Free energy of the spin-½ transverse-field Ising ferromagnet on the triangle-centred kagome lattice at T = 3

The infinite triangle-centred kagome lattice has sites A to E in each cell (x,y). The bonds are A–B, A–C(−1,0), A–E(0,−1), B–C, B–C(−1,0), B–D, B–E, B–E(0,−1), C–D, C–E, C–E(1,−1), D–E and their translates, where a bare letter means cell 0. Each site has Pauli matrices X, Y, Z, and H is the sum of −XᵢXⱼ over bonds and −4 Zᵢ over sites. Bound f = −T ln tr e^(−H/T) per site.

Bounds are rounded outwards (lower ones down, upper ones up). Gaps and their scale Δ come from the printed numbers, and Δ is rounded up.

Cover the lattice with copies of a tile of N sites. The product of their Gibbs states gives Nf ≤ −T ln tr e^(−H_tile/T) + ⟨cut bonds⟩ (Gibbs–Bogoliubov). For a lower bound, put bonds related by H's symmetries in one class, and divide each coupling in the tile by the share of its class that the tiles keep. H is then the mean of that tiling's symmetric images, and as f is concave in H, Nf is at least the scaled tile's free energy.

The tile 1 = A, 2 = B, 3 = C, 4 = D, 5 = E has the trace e^(6.85) + e^(5.23) + e^(4.24) + 2e^(3.71) + e^(3.58) + … ≈ 1373.79, and the cut bonds average zero, so f ≤ −4.3351. Scaling 1–2, 2–4, 3–4, 4–5 by 3/2 and 2–3, 2–5, 3–5 by 2 makes the trace e^(7.32) + e^(6.38) + e^(4.61) + e^(3.77) + e^(3.73) + … ≈ 2402, so f ≥ −4.6705.

These are the bounds from the most compact tiles found, with times that leave out that search.
N | bonds kept | f ≥ | f ≤ | time
5 | 7 of 12 | −4.6705 | −4.3351 | 0.02 s
10 | 16 of 24 | −4.5944 | −4.3541 | 0.6 s

Now order the sites by y, then x, then letter. Give each a shield, a few earlier sites, and let h be its bonds to earlier sites plus its field. By strong subadditivity, f is at least the mean over sites of ⟨h⟩ − T[S(site and shield) − S(shield)]. Each term alone is at least −T ln λmax(R), where R is e^(−h/T) traced over the site.
A has the earlier neighbours C(−1,0), E(0,−1), and R has eigenvalues 4.057 (×2), 4.665 (×2). Its shield then grows by E(1,−1), E(−1,0).
B has the earlier neighbours A, C(−1,0), E(0,−1), and R has eigenvalues 4.206 (×6), 5.483 (×2). Its shield then grows by E(1,−1).
C has the earlier neighbours B, E(1,−1), and R has eigenvalues 4.057 (×2), 4.665 (×2). Its shield then grows by E(2,−1), E(−1,0).
D has the earlier neighbours C, B, and R has eigenvalues 4.057 (×2), 4.665 (×2). Its shield then grows by E(−1,0), E(2,−1).
E has the earlier neighbours D, C, B, and R has eigenvalues 4.206 (×6), 5.483 (×2). Its shield then grows by E(−1,0).
So −(3/5) ln(4.665 × 5.483 × 4.665 × 4.665 × 5.483) gives f ≥ −4.82. The Markov entropy decomposition instead minimizes that mean over density matrices that agree wherever their images under H's symmetries overlap, with shields grown to k sites. Its gap to the best tiling's f ≤ −4.3541 is given relative to Δ = 2.38, the most that the best lower bound lets f lie below −T ln 2.
k | unknown averages | f ≥ | gap/Δ | time
2 | 33 | −4.4836 | 5.4% | 0.3 s
3 | 157 | −4.4769 | 5.2% | 0.5 s
4 | 781 | −4.4537 | 4.2% | 4 s

These are some uncertified averages in the density matrices that attain those bounds, with a dash where none of them holds the sites.
average | k = 2 | k = 3 | k = 4
⟨XX⟩ on A, B | 0.267 | 0.260 | 0.246
⟨XX⟩ on B, C | 0.311 | 0.303 | 0.264
⟨Z⟩ on A | 0.813 | 0.815 | 0.818
⟨Z⟩ on B | 0.753 | 0.754 | 0.772
⟨XX⟩ on A, E(1,−1) | – | 0.159 | 0.067
⟨XX⟩ on C(−1,0), E(1,−1) | – | 0.183 | 0.121
⟨XX⟩ on E(0,−1), E(1,−1) | – | 0.371 | 0.091
⟨XX⟩ on B, E(1,−1) | 0.510 | 0.449 | 0.130
⟨XX⟩ on B, E(2,−1) | – | 0.302 | 0.251

With translations as the only lattice symmetry, k = 3 gives −4.4903. For comparison, the high-temperature series −T ln 2 − (46/5)T⁻¹ − (8/5)T⁻² + (497/15)T⁻³ is no bound. It is set beside the bounds on f here.
T | k = 3 ≥ | tiles ≤ | series
12 | −9.088 | −9.040 | −9.076
6 | −5.612 | −5.524 | −5.583
3 | −4.477 | −4.354 | −4.097
3/2 | −4.280 | −4.142 | 1.933
3/4 | −4.286 | −4.126 | 62.907